First hole band in a continuum model of twisted bilayer WSe₂ at 2.5°

Take a moiré period of 7.6 nm and a mass of 0.43 mₑ, rounded so that a wave p = (h, j), in reciprocal vectors 60° apart, costs 81|p|² = 81(h² + hj + j²) meV. Summing over g = (1, 0), (−1, 1), (0, −1), and with illustrative couplings, one valley's holes see −16 Σ cos(g·r + 145°) in layer 1 and −16 Σ cos(g·r − 145°) in layer 2. Tunnelling out of layer 2 multiplies by −6 Σ exp(iq·r), over q = (−1/3, −1/3), (2/3, −1/3), (−1/3, 2/3). Bloch vector k has p = k + G + K in layer 1 and k + G − K in layer 2, with K = (1/3, 1/3). G is any reciprocal vector. With bands E₁(k) ≤ E₂(k) ≤ …, bound the first one's width W and the gap Δ = min E₂ − max E₁, and test whether the band is topological.

Bounds not marked as approximate are rounded outwards (lower ones down, upper ones up), scaled squared distances up and margins down. Percentages and bounds on W and Δ come from the printed numbers.

The potential is at least −43.6 and the tunnelling at most 18 in norm, so H ≥ 81|p|² − 61.6. Using that on the waves beyond a cutoff, in the Schur complement, gives a lower matrix to set against Ritz's. At Γ and ±K, combine each wave with its turns by 120°, which takes (1, 0) to (−1, 1), and by 240°, weighted by 1, ωᵐ and ω²ᵐ, with ω = exp(2πi/3). H conserves this rotation index m, and the waves with |p|² ≤ 1/3 give these small matrices:

k | m | layer: diagonal entry | size of coupling | lowest level ≤ | with more waves
Γ | 0 | 1: 27 − 16 cos 145° ≈ 40.11; 2: 27 − 16 cos 145° ≈ 40.11 | 12 | 28.2 | [26.6, 26.7]
Γ | 1 | 1: 27 − 16 cos 265° ≈ 28.39; 2: 27 − 16 cos 265° ≈ 28.39 | 6 | 22.4 | [20.9, 21.0]
Γ | 2 | 1: 27 − 16 cos 25° ≈ 12.50; 2: 27 − 16 cos 25° ≈ 12.50 | 6 | 6.5 | [4.9, 5.0]
K | 0 | 1: 27 − 16 cos 145° ≈ 40.11; 2: 0 | 6√3 | −2.5 | [−6.7, −6.6]
K | 1 | 1: 27 − 16 cos 25° ≈ 12.50 | – | 12.5 | [8.7, 8.8]
K | 2 | 1: 27 − 16 cos 265° ≈ 28.39 | – | 28.4 | [26.2, 26.3]

Inversion with the layers swapped gives −K the levels of K, with the same m. In the whole zone |k| ≤ 1/√3, and one lower matrix serves for all levels below 15 if the omitted waves lie higher:

waves | omitted waves at least | upper − lower for E₁ and E₂ at the corners
24 | 81(√(13/3) − 1/√3)² − 61.6 ≈ 122 | up to about 0.45
42 | 81(√(19/3) − 1/√3)² − 61.6 ≈ 243 | up to about 0.0092

The symmetry k → −k, the rotations and a mirror with complex conjugation leave 1/12 of the zone, a triangle with corners Γ = (0, 0), M = (1/2, 0) and K = (1/3, 1/3). Cut it into cells, and let μ ≤ E₁ be the lower matrix's least eigenvalue. For any point c, μ − 81|k − c|² is concave in k, so its least value at the corners bounds the whole cell. With rounded entries, four triangles give E₁ ≥ −6.9:

corners | μ there | c | 81 × squared distance to c | least difference
Γ, M, (1/6, 1/6) | 4.9, −3.3, −1.6 | (0.35, 0) | 10.0, 1.9, 2.5 | −5.2
(1/6, 1/6), (1/3, 1/12), K | −1.6, −3.1, −6.7 | (0.32, 0.3) | 5.1, 3.6, 0.2 | −6.9
(1/3, 1/12), (5/12, 1/6), K | −3.1, −5.5, −6.7 | (0.33, 0.3) | 3.8, 1.2, 0.1 | −6.9
(1/3, 1/12), M, (5/12, 1/6) | −3.1, −3.3, −5.5 | (5/12, 1/6) | 1.7, 1.7, 0 | −5.5

From above, freeze each cell's lowest state at its centre. Its energy is convex in k, so the corners prove E₁ ≤ 7.6:

corners | frozen state's energy there
Γ, (1/4, 0), (1/12, 1/12) | 7.6, 2.3, 3.4
(1/12, 1/12), (1/4, 0), (1/6, 1/6) | 3.8, 1.4, −0.8
(1/6, 1/6), M, K | −0.8, −1.2, −6.0
(1/4, 0), M, (1/6, 1/6) | 1.2, −2.1, −0.3

E₂ is bounded from below like E₁, after adding to the lower matrix a large multiple of the projector on the centre's lowest state, which has rank one. Conversely, E₁ ≤ −6.6967 at K, E₁ ≥ 4.9391 at Γ and E₂ ≤ 2.2735 at M, so Δ ≤ −2.6656 and W ≥ 11.6358. The slack is the distance to that, as a share of it. Now bisect the worst cell repeatedly, each half keeping its parent's bound if that is better. Here the corner values and distances aren't rounded.

triangles, at most | min E₁ ≥ | max E₁ ≤ | min E₂ ≥ | W ≤ | slack | time
4 | −6.9 | 7.6 | 0.8 | 14.5 | 25% | 0.1 s
16 | −6.6997 | 4.9405 | 2.2473 | 11.6402 | 0.038% | 0.5 s

So 11.6358 ≤ W ≤ 11.6402 and −2.6932 ≤ Δ ≤ −2.6656 meV. The bands overlap in energy, so these bounds don't show that band 1 is separate, or decide its Chern number.

As the bias (half of which is added to layer 1, and half taken from the last layer) varies from its 0 meV, these are the lowest state's m and the least margin by which it lies below the next:

bias | Γ | K | −K
0 | 2, by 8.2 | 0, by 15 | 0, by 15
5 | 2, by 9.6 | 0, by 20 | 0, by 10
15 | 2, by 16 | 0, by 29 | 0, by 1.4
40 | 2, by 17 | 0, by 53 | 1, by 17
80 | 2, by 17 | 0, by 72 | 1, by 17

So bands 1 and 2 touch at −K between 15 and 40.